60 electrons with spin and two valleys in a two-dimensional parabolic dot

N = 60 electrons with spin and two valleys have H = Σ½(pᵢ² + rᵢ²) + ΣV(rᵢⱼ) on ℝ², in oscillator units, with V = 4/r for each of 1770 pair distances r. E is the ground-state energy.

Bounds are rounded outwards (lower ones down, upper ones up), and the constants in the Onsager bound in the safe direction; a tiny safety margin can shift even round values. Gaps come from the printed numbers.

Filling shells gives 4 × 1 + 8 × 2 + 12 × 3 + 16 × 4 + 20 × 5 = 220 for V = 0, of which 219 is internal. Keeping fractions x of the internal kinetic energy and y of the trap leaves 219√(xy).

Tangent: convexity in r² gives 1/r ≥ 3/(2 × 6.3) − r²/(2 × 6.3³). Over 1770 pairs that uses 60 × 4/6.3³ = 0.95982 of the trap, so E ≥ 1 + 219√0.04018 + 10620/6.3, at least 1730.61.

Pairs: give them 0.8 of the kinetic energy and 0.99 of the trap, as 1.6p²/60 + 0.99r²/120 + 4/r each. Its levels are certified to be at least 0.9879 if even and 0.9886 if odd, and the Young diagram [4¹⁵] allows the most even pairs, (1770 − 330)/2 = 720. So E ≥ 1 + 219√(0.2 × 0.01) + 720 × 0.9879 + 1050 × 0.9886 ≥ 1760.11. Giving them everything, as Hall and Post do, yields 1761.75, which is better.

Onsager: centre a countercharge 60 on the centre of mass, ρ = 0, with surface density ∝ √(8.35² − ρ²). In the plane its potential is at least 45π(1 − ρ²/139.445)/8.35, and its self-energy is 1080π/8.35. Spreading each electron on a sphere of radius 8.35/√180 costs at most √180/8.35. As field energy is positive, ΣV + 0.971322 × ½Σρᵢ² ≥ 4 × (609.5065 − 96.4054) up to rounding, so E ≥ 1 + 219√0.028678 + 2052.4044, at least 2090.49.

From above, take the closed-shell determinant at internal frequency Ω. By relative quanta q, with 1/r in units of √(πΩ/2):
q | pairs | ⟨1/r⟩ | product
0 | 12645/64 | 1 | 197.578
1 | 825/2 | 1/2 | 206.250
2 | 2025/8 | 1/2 | 126.563
3 | 2925/8 | 3/8 | 137.109
4 | 5625/32 | 3/8 | 65.918
5 | 825/4 | 5/16 | 64.453
6 | 315/4 | 5/16 | 24.609
7 | 525/8 | 35/128 | 17.944
8 | 945/64 | 35/128 | 4.037
The sum is 844.461, so the energy is 1 + 109.5(Ω + 1/Ω) + 4233.500√Ω, and Ω = 0.14 gives E ≤ 2382.51.

Relative to the shift 2382.51 − 220, the gaps are 30% for the tangent, 29% for pairs and 14% for Onsager, so 2090.49 ≤ E ≤ 2382.51.

For other N:
N | free | tangent point | tangent bound | radius | Onsager | Ω | upper
30 | 80 | 5 | 538.79 | 6.65 | 610.63 | 0.16 | 739.20
59 | 215 | 6.25 | 1682.63 | 8.3 | 2029.84 | 0.14 | 2316.09
61 | 226 | 6.35 | 1778.94 | 8.4 | 2152.00 | 0.14 | 2450.25
120 | 624 | 7.9 | 5525.09 | 10.5 | 6983.40 | 0.12 | 7648.59